Cutting planes from counting electrons and coupling spins: 7 electrons in 6 orbitals of CoO at 2.15 Å

CoO, with its nuclei 2.15 Å apart along z. We keep 7 electrons in 6 localized ROHF/def2-SVP orbitals of the doublet, and freeze the other 28. Filled in the mean field: 1 = dxy(Co), 2 = px(O), 3 = σ(Co–O). Half filled: 4 = dyz(Co). Empty: 5 = σ*(Co–O), 6 = d(Co).

H = Σ h_pq E_pq + ½ Σ (pq|rs)(E_pq E_rs − δ_qr E_ps), where E_pq = a_p†a_q + b_p†b_q, and a and b annihilate up and down electrons. Our bounds are for this finite model, defined by these rounded integrals, with h_pq = h_qp, (pq|rs) = (qp|rs) = (rs|pq) and all others zero. All energies are in millihartree.
h11 = −3756, h22 = −2623, h33 = −2493, h44 = −3697, h55 = −2458, h66 = −3657, h35 = 284, h36 = 139, h56 = 100
(11|11) = 975, (11|22) = 238, (11|33) = 372, (11|44) = 901, (11|55) = 286, (11|66) = 892, (22|22) = 760, (22|33) = 361, (22|44) = 246, (22|55) = 563, (22|66) = 240, (33|33) = 336, (33|44) = 377, (33|55) = 357, (33|66) = 370, (44|44) = 978, (44|55) = 292, (44|66) = 862, (55|55) = 524, (55|66) = 286, (66|66) = 914
(13|13) = 6, (14|14) = 38, (15|15) = 2, (16|16) = 25, (23|23) = 14, (25|25) = 28, (34|34) = 6, (35|35) = 126, (36|36) = 9, (45|45) = 2, (46|46) = 42, (56|56) = 5
(11|35) = 62, (11|36) = −39, (11|56) = −39, (22|35) = −213, (22|36) = −6, (22|56) = −2, (33|35) = −51, (33|36) = −11, (33|56) = −8, (44|35) = 58, (44|36) = −42, (44|56) = −40, (55|35) = −173, (55|36) = −8, (55|56) = −5, (66|35) = 60, (66|36) = −40, (66|56) = −41
(13|15) = 4, (13|16) = −2, (14|23) = 1, (15|16) = −2, (23|25) = −17, (23|26) = 1, (34|45) = 3, (34|46) = −4, (35|56) = −3, (36|56) = 6, (45|46) = −3

How far can a lower bound on the energy E of the lowest doublet be raised by linear inequalities that can be derived by hand, with no new matrix conditions? The variational 2-RDM (two-electron reduced density matrix) lower bound, or bootstrap, is a semidefinite program. Its unknowns are the one- and two-body moments (expectation values), and it minimizes ⟨H⟩ under conditions that the true state meets. The moments that it finds, the minimizer, need not be those of any state. They can be taken real, and averaged over spin rotations and the changes of orbitals' signs that leave H unchanged. For an open shell, averaging over rotations makes the program smaller but the bound weaker. We start with the sum rules ⟨N⟩ = 7, ⟨E_pq N⟩ = 7⟨E_pq⟩ and ⟨S²⟩ = ¾, and with ⟨O†O⟩ ≥ 0 for every O that removes two electrons (the P condition), adds two (Q) or moves one (G). At each step we try several further conditions, and keep the cheapest that gains at least two thirds as much as the best.

For orbital 1, say, n1 = E11, m1 = 2 − n1, q1 = n1 − 1, S1 is its spin, and z1 and s1 project on zero and single occupation. A configuration lists the number of electrons in each orbital. The upper bound comes from a trial state, here the lowest doublet eigenvector, at −12664.054. Its main configurations, with their weights rounded down, are 112111 90.5%, 112102 5.5%, 111112 3.4%, 111121 0.46%, 112120 0.02%. Numbers are computed in floating point unless they are called proved. Proved bounds are rounded outwards. Unproved energies and gains can be off by 1 in their last digit, as we round them so that they add up. Working uses the printed numbers, an expectation value given without working uses the unrounded moments, and a 0 may be a small number rounded.

Step 1. P, Q and G give −12692.404, which leaves a gap of 28.350. We show a few of the moments, rounded, in units of 10⁻³. We mostly pick ones that differ a lot from the trial state's, or that a test below depends on.
moment | meaning | trial state | minimizer
q2 | excess electrons in px(O) | 0 | 266
s2 | px(O) singly occupied | 1000 | 731
s5 | σ*(Co–O) singly occupied | 940 | 468
q1q6 | excess electrons in dxy(Co) times excess electrons in d(Co) | 0 | −105
S2·S4 | spin correlation of px(O) and dyz(Co) | −425 | −527
S4·S5 | spin correlation of dyz(Co) and σ*(Co–O) | −379 | −116
E53 | an electron from σ(Co–O) to σ*(Co–O) | −128 | −308
Against the trial state, the minimizer changes the terms of H that move no electrons by +79.78. Among the others, it saves most on moving an electron from σ(Co–O) to σ*(Co–O) (−67.50), then a pair from σ(Co–O) to σ*(Co–O) (−41.17).

To find the numbered tests, we scan thousands of simple inequalities at the minimizer, and pick a few that it breaks, favouring short ones with a large estimated gain. For contrast, we sometimes add one that it meets.

(1) The spin of px(O) can't pair fully with dxy(Co), dyz(Co) and d(Co) at once. They have spin j ≤ 3/2, and its product with a spin ½ is at least −(j + 1)/2. So S2·(S1 + S4 + S6) ≥ −(5/4) s2.
⟨(5/4) s2 + S1·S2 + S2·S4 + S2·S6⟩ = (5/4)(731) + (−357) + (−527) + (−296) ≈ −266, which is impossible. The trial state gives 24.6.

(2) Let T = S1 + S2 + S4, the spin of dxy(Co), px(O) and dyz(Co), and X = s1 + s2 + s4 − 2. If all are singly occupied, X = 1 and a spin is left over, so T² ≥ ¾. Otherwise X ≤ 0. So T² ≥ ¾X.
⟨T² − ¾X⟩ = ⟨3/2 + 2 S1·S2 + 2 S1·S4 + 2 S2·S4⟩ = 1500 + 2(−357) + 2(199) + 2(−527) = 130, so it holds. The trial state gives 296.

(3) X = q1 + q4 + q6, the electrons in dxy(Co), dyz(Co) and d(Co) less 3, takes integer values, so X² ≥ X.
⟨X⟩ = ⟨q1 + q4 + q6⟩ = 173 + 8 + 155 = 336
⟨X²⟩ = ⟨3 − s1 − s4 − s6 + 2 q1q4 + 2 q1q6 + 2 q4q6⟩ = 3000 − 826 − 990 − 817 + 2(−23) + 2(−105) + 2(26) = 163
⟨½X(X − 1)⟩ = ½(163) − ½(336) = −86.5, which is impossible. The trial state gives 0.3.

(4) Let F be the part of H on dxy(Co), px(O) and d(Co), with the mean field of electrons outside (2 in orbital 3, 1 in orbital 4, 1 in orbital 5), which makes h11 = −1851, h22 = −1120, h66 = −1801.5, h12 = 0, h16 = 0 and h26 = 0.
Diagonalizing it for each number of electrons and spin that can occur there, and rounding down to eighths, shows that F is at least: (0, 0) 0, (1, ½) −1851, (2, 0) −2739.5, (2, 1) −2785.5, (3, ½) −3427.5, (3, 3/2) −3427.5, (4, 0) −3266, (4, 1) −3309.5, (5, ½) −2825, (6, 0) −1466.
With X = n1 + n2 + n6 − 4 and T = S1 + S2 + S6, it follows that F ≥ L = −3266 + 301 X + 156 X² − 22 T². This is a subsystem constraint.
As plain numbers, the minimizer has ⟨F⟩ = −3361.18, ⟨X⟩ = −0.4054, ⟨X²⟩ = 0.4774 and ⟨T²⟩ = 0.7584, so ⟨F − L⟩ = −3361.18 + 3266 − 301(−0.4054) − 156(0.4774) + 22(0.7584) ≈ −30.94, which is impossible. The trial state gives 15.4. Mixing in 30.94/46.34 ≈ 67% of the trial state would repair it, so alone it can close at most that much of the gap.

A condition's cost is its number of Lagrange multipliers: one for an equation or inequality, and r(r + 1)/2 for each spin block with r rows, which makes 2034 for P, Q and G. Its gain is the rise in the bound when we add it and solve again.
condition | cost | gain
(1) alone | 1 | 1.524
(3) alone | 1 | 10.374
(4) alone | 1 | 1.531
(1), (3) and (4) | 3 | 12.513
(2) for every choice of orbitals | 20 | 0.000
(3) for every choice of orbitals | 20 | 10.374
We keep (3) alone, and the gap falls to 17.976.

Step 2.
moment | meaning | trial state | minimizer
q2 | excess electrons in px(O) | 0 | 218
s2 | px(O) singly occupied | 1000 | 779
s5 | σ*(Co–O) singly occupied | 940 | 602
q2q5 | excess electrons in px(O) times excess electrons in σ*(Co–O) | 0 | −188
E53 | an electron from σ(Co–O) to σ*(Co–O) | −128 | −179

(5) Let F be the part of H on px(O), σ(Co–O) and σ*(Co–O), with the mean field of electrons outside (1 in orbital 1, 1 in orbital 4, 1 in orbital 6), which makes h22 = −1899, h33 = −1384.5, h55 = −1598.5, h23 = 0, h25 = 0 and h35 = 457.5.
Diagonalizing it for each number of electrons and spin that can occur there shows that F is at least: (0, 0) 0, (1, ½) −1961.375, (2, 0) −3166.75, (2, 1) −3211.375, (3, ½) −3859.375, (3, 3/2) −3769, (4, 0) −4089.75, (4, 1) −4101.875, (5, ½) −4038.375, (6, 0) −3356.
With X = n2 + n3 + n5 − 4 and T = S2 + S3 + S5, it follows that F ≥ L = −4089.875 − 90 X + 145 X² − 6 T².
As plain numbers, the minimizer has ⟨F⟩ = −4074.48, ⟨X⟩ = −0.1567, ⟨X²⟩ = 0.1567 and ⟨T²⟩ = 1.2906, so ⟨F − L⟩ = −4074.48 + 4089.875 + 90(−0.1567) − 145(0.1567) + 6(1.2906) ≈ −13.69, which is impossible. The trial state gives 0.89.

(6) Let T = S2 + S5, the spin of px(O) and σ*(Co–O), and R = S − T. They must couple to spin ½, so T·S = ½(S² + T² − R²) is 0 if T² = 0, and otherwise has these ranges: T² = ¾, −¼ to ¾; T² = 2, −½ to 1. So 1 + 2 T² + 10 T·S ≥ 0.
⟨T²⟩ = ⟨¾ s2 + ¾ s5 + 2 S2·S5⟩ = ¾(779) + ¾(602) + 2(171) ≈ 1378
⟨T·R⟩ = ⟨S1·S2 + S2·S3 + S2·S4 + S2·S6 + S1·S5 + S3·S5 + S4·S5 + S5·S6⟩ = −429 + (−12) + (−471) + (−369) + (−222) + (−58) + (−228) + (−344) = −2133
With T·S = T² + T·R, ⟨1 + 2 T² + 10 T·S⟩ = ⟨1 + 12 T² + 10 T·R⟩ = 1000 + 12(1378) + 10(−2133) = −3794, which is impossible. The trial state gives 39.

(7) An odd number of electrons in σ(Co–O) and σ*(Co–O) leaves a net spin. With Y = 2 q2 − m3 + q5 and T = S3 + S5, Y + 2Tz is odd, so its square is at least 1, and averaging over rotations gives 3Y² + 4T² ≥ 3.
⟨Y²⟩ = ⟨5 + m3 − 4 s2 + 2 z3 − s5 − 4 q2m3 + 4 q2q5 − 2 m3q5⟩ = 5000 + 191 − 4(779) + 2(61) − 602 − 4(117) + 4(−188) − 2(82) = 211
⟨T²⟩ = ⟨¾ s3 + ¾ s5 + 2 S3·S5⟩ = ¾(70) + ¾(602) + 2(−58) = 388
⟨3Y² + 4T² − 3⟩ = 3(211) + 4(388) − 3000 = −815, which is impossible. The trial state gives 14.5.

condition | cost | gain
(5) alone | 1 | 6.151
(6) alone | 1 | 4.865
(7) alone | 1 | 1.416
(4) alone | 1 | 0.015
(1) alone | 1 | 2.139
(5), (6) and (7) | 3 | 8.401
(6) for every choice of orbitals | 15 | 5.771
(7) for every choice of orbitals | 60 | 1.432
The last addition has cut the gain of (4) from 1.531 to 0.015. We keep (5) alone, and the gap falls to 11.825.

Step 3. The unit is now 10⁻⁴.
moment | meaning | trial state | minimizer
s2 | px(O) singly occupied | 10000 | 7796
z3 | σ(Co–O) empty | 1 | 962
q2m3 | excess electrons in px(O) times holes in σ(Co–O) | 0 | 1947
q4q6 | excess electrons in dyz(Co) times excess electrons in d(Co) | 0 | 206
E53 | an electron from σ(Co–O) to σ*(Co–O) | −1276 | −1847

(8) W = S3·S5 − S3·S4 vanishes unless σ(Co–O) has an unpaired electron. If only orbital 5 has one too, W ≥ −¾, and if only 4 has, W ≥ −¼. If both have, W is 0 in the quartet and ±½√3 in the doublets. So, rounding down, W ≥ −⅞ s3.
⟨⅞ s3 + S3·S5 − S3·S4⟩ = ⅞(713) + (−629) − 436 ≈ −441, which is impossible. The trial state gives 75. So alone it can close at most 441/516 ≈ 85% of the gap.

(9) An orbital that is empty or doubly occupied acts as a spin ½ (Anderson's pseudospin), which adding a pair flips. W = ¼[(n4 − 1)(n6 − 1) + (E46² + E64²)] is a product of the pseudospins of dyz(Co) and d(Co). It is ¼ or −¾ if neither is singly occupied, and otherwise 0. So W ≤ ¼(1 − s4).
⟨¼(1 − s4) − W⟩ = ⟨¼ − ¼ s4 − ¼ q4q6 − ½ E64²⟩ = 2500 − ¼(9937) − ¼(206) − ½(6) ≈ −39, which is impossible. The trial state gives 0.

(10) An odd number of electrons in σ(Co–O) and σ*(Co–O) leaves a net spin. With Y = 2 q2 − m3 + 2 q4 + q5 and T = S3 + S5, Y + 2Tz is odd, so 3Y² + 4T² ≥ 3.
⟨Y²⟩ = ⟨9 + m3 − 4 s2 + 2 z3 − 4 s4 − s5 − 4 q2m3 + 8 q2q4 + 4 q2q5 − 4 m3q4 − 2 m3q5 + 4 q4q5⟩ = 90000 + 2637 − 4(7796) + 2(962) − 4(9937) − 7175 − 4(1947) + 8(75) + 4(−1113) − 4(380) − 2(849) + 4(78) = 1908
⟨T²⟩ = ⟨¾ s3 + ¾ s5 + 2 S3·S5⟩ = ¾(713) + ¾(7175) + 2(−629) = 4658
⟨3Y² + 4T² − 3⟩ = 3(1908) + 4(4658) − 30000 = −5644, which is impossible. The trial state gives 145.

condition | cost | gain
(8) alone | 1 | 0.174
(9) alone | 1 | 0.056
(10) alone | 1 | 0.249
(6) alone | 1 | 2.250
(8), (9) and (10) | 3 | 0.358
(6) for every choice of orbitals | 15 | 2.931
(9) for every choice of orbitals | 30 | 0.106
(8) for every choice of orbitals | 120 | 0.249
We keep (6) alone, and the gap falls to 9.575.

Step 4.
moment | meaning | trial state | minimizer
z3 | σ(Co–O) empty | 1 | 612
q1q6 | excess electrons in dxy(Co) times excess electrons in d(Co) | 0 | −392
q4q6 | excess electrons in dyz(Co) times excess electrons in d(Co) | 0 | 292
S4·S5 | spin correlation of dyz(Co) and σ*(Co–O) | −3790 | −1820
E53 | an electron from σ(Co–O) to σ*(Co–O) | −1276 | −1987
Against the trial state, the minimizer changes the terms of H that move no electrons by +62.74. Among the others, it saves most on moving an electron from σ(Co–O) to σ*(Co–O) (−51.76).

(11) X = q1 + q6, the electrons in dxy(Co) and d(Co) less 2, takes integer values, so X² ≥ X.
⟨X⟩ = ⟨q1 + q6⟩ = 396 + 1364 = 1760
⟨X²⟩ = ⟨2 − s1 − s6 + 2 q1q6⟩ = 20000 − 9590 − 8317 + 2(−392) = 1309
⟨½X(X − 1)⟩ = ½(1309) − ½(1760) = −225.5, which is impossible. The trial state gives 3.

(12) W = ¼[(n4 − 1)(n6 − 1) − (E46² + E64²)] is a product of the pseudospins of dyz(Co) and d(Co). It is ¼ or −¾ if neither is singly occupied, and otherwise 0. So W ≤ ¼(1 − s4).
⟨¼(1 − s4) − W⟩ = ⟨¼ − ¼ s4 − ¼ q4q6 + ½ E64²⟩ = 2500 − ¼(9914) − ¼(292) + ½(−69) = −86, which is impossible. The trial state gives 0.

(13) While σ(Co–O) holds one electron, the other orbitals have spin 0 or 1, to make ½ in all. Then S3·S = ½(S² + S3² − (S − S3)²) is ¾ or −¼. So S3·S ≥ −¼ s3.
⟨S3·S⟩ = ⟨¾ s3 + S1·S3 + S2·S3 + S3·S4 + S3·S5 + S3·S6⟩ = ¾(1056) + (−214) + (−61) + 131 + (−604) + (−693) = −649
⟨¼ s3 + S3·S⟩ = ¼(1056) + (−649) = −385, which is impossible. The trial state gives 128. So alone it can close at most 385/513 ≈ 75% of the gap.

A triangle inequality says that the probabilities of an occupation pattern on three spin orbitals and of its opposite have a nonnegative sum.
condition | cost | gain
(11) alone | 1 | 0.309
(12) alone | 1 | 0.139
(13) alone | 1 | 0.179
(8), (9) and (10) | 3 | 0.008
(13) for every choice of orbitals | 6 | 0.682
(11) for every choice of orbitals | 15 | 0.467
(12) for every choice of orbitals | 30 | 0.143
(8) for every choice of orbitals | 120 | 0.000
all triangle inequalities | 440 | 0.418
We keep (13) for every choice of orbitals, and the gap falls to 8.893.

Step 5.
moment | meaning | trial state | minimizer
m3 | holes in σ(Co–O) | 398 | 2308
q1 | excess electrons in dxy(Co) | 0 | 528
q1q6 | excess electrons in dxy(Co) times excess electrons in d(Co) | 0 | −451
q2m3 | excess electrons in px(O) times holes in σ(Co–O) | 0 | 1054
E53 | an electron from σ(Co–O) to σ*(Co–O) | −1276 | −1962

(14) Let F be the part of H on dxy(Co), dyz(Co) and d(Co), with the mean field of electrons outside (1 in orbital 2, 2 in orbital 3, 1 in orbital 5), which makes h11 = −2495, h44 = −2412, h66 = −2402.5, h14 = 0, h16 = 0 and h46 = 0.
Diagonalizing it for each number of electrons and spin that can occur there shows that F is at least: (0, 0) 0, (1, ½) −2495, (2, 0) −4025.25, (2, 1) −4044, (3, ½) −4674.75, (3, 3/2) −4759.5, (4, 0) −4423.5, (4, 1) −4494, (5, ½) −3354, (6, 0) −1342.
With X = n1 + n4 + n6 − 3 and T = S1 + S4 + S6, it follows that F ≥ L = −4654.5 − 206 X + 422 X² − 28 T².
As plain numbers, the minimizer has ⟨F⟩ = −4708.04, ⟨X⟩ = 0.188, ⟨X²⟩ = 0.188 and ⟨T²⟩ = 3.3369, so ⟨F − L⟩ = −4708.04 + 4654.5 + 206(0.188) − 422(0.188) + 28(3.3369) ≈ −0.71, which is impossible. The trial state gives 0.06.

(15) X = q1 + q6 − q4 takes integer values, so X² ≥ X.
⟨X⟩ = ⟨q1 + q6 − q4⟩ = 528 + 1330 − 22 = 1836
⟨X²⟩ = ⟨3 − s1 − s4 − s6 − 2 q1q4 + 2 q1q6 − 2 q4q6⟩ = 30000 − 9459 − 9905 − 8299 − 2(−92) + 2(−451) − 2(315) = 989
⟨½X(X − 1)⟩ = ½(989) − ½(1836) = −423.5, which is impossible. The trial state gives 3.

(16) An odd number of electrons in px(O), σ(Co–O), σ*(Co–O) and d(Co) leaves a net spin. With Y = q2 − m3 + q5 + q6 and T = S2 + S3 + S5 + S6, Y + 2Tz is odd, so 3Y² + 4T² ≥ 3.
⟨Y²⟩ = ⟨3 + m3 − s2 + 2 z3 − s5 − s6 − 2 q2m3 + 2 q2q5 + 2 q2q6 − 2 m3q5 − 2 m3q6 + 2 q5q6⟩ = 30000 + 2308 − 8813 + 2(552) − 8578 − 8299 − 2(1054) + 2(−197) + 2(−400) − 2(819) − 2(1195) + 2(31) = 454
⟨T²⟩ = ⟨¾ s2 + ¾ s3 + ¾ s5 + ¾ s6 + 2 S2·S3 + 2 S2·S5 + 2 S2·S6 + 2 S3·S5 + 2 S3·S6 + 2 S5·S6⟩ = ¾(8813) + ¾(1205) + ¾(8578) + ¾(8299) + 2(−12) + 2(1908) + 2(−3782) + 2(−583) + 2(−783) + 2(−4038) ≈ 5591
⟨3Y² + 4T² − 3⟩ = 3(454) + 4(5591) − 30000 = −6274, which is impossible. The trial state gives 11310. So alone it can close at most 6274/17584 ≈ 36% of the gap.

condition | cost | gain
(14) alone | 1 | 0.061
(15) alone | 1 | 0.335
(16) alone | 1 | 0.091
(11) for every choice of orbitals | 15 | 0.575
(15) for every choice of orbitals | 60 | 0.386
all triangle inequalities | 440 | 0.454
We keep (11) for every choice of orbitals, and the gap falls to 8.318.

Erdahl's T1 condition is ⟨O†O + OO†⟩ ≥ 0 for any sum O of products of three annihilators. The three-body terms cancel. T2 is like T1, but for products of a creator followed by two annihilators. T2′ extends T2 by letting each of its two squares add its own single annihilators, on any of the same orbitals, to O.
These five additions cost 24, and close 71% of the gap. Leaving out each addition in turn would lose 7.100, 2.664, 0.000, 0.790 and 0.575. So (6) could now be dropped. For comparison, P, Q and G would leave 25.311 with all of T1 at a cost of 2695, or 10.241 with all of T2′ at a cost of 30201. On top of all of T2′, our inequalities would still gain 9.039, so it doesn't imply them all.

For the member of the multiplet with Sz = S, which S₊ annihilates, instead of the average over rotations, P, Q and G alone would cost 5772 and leave an energy gap of 21.852.

For the conditions that we kept, the Lagrange multipliers write H as a constant plus terms with nonnegative expectation values (a sum-of-squares certificate, too long to print). Rounding them and the trial state, checking in exact arithmetic and rounding the result outwards proves −12672.372 ≤ E ≤ −12664.053.
Evaluating the certificate in the trial state shows where the remaining gap is, rounded so as to add up: 0.002 in P, 1.407 in Q, 6.215 in G, 0.057 in (3), 0.432 in (5), 0.195 in (13) for every choice of orbitals and 0.010 in (11) for every choice of orbitals. The other condition has under 0.001.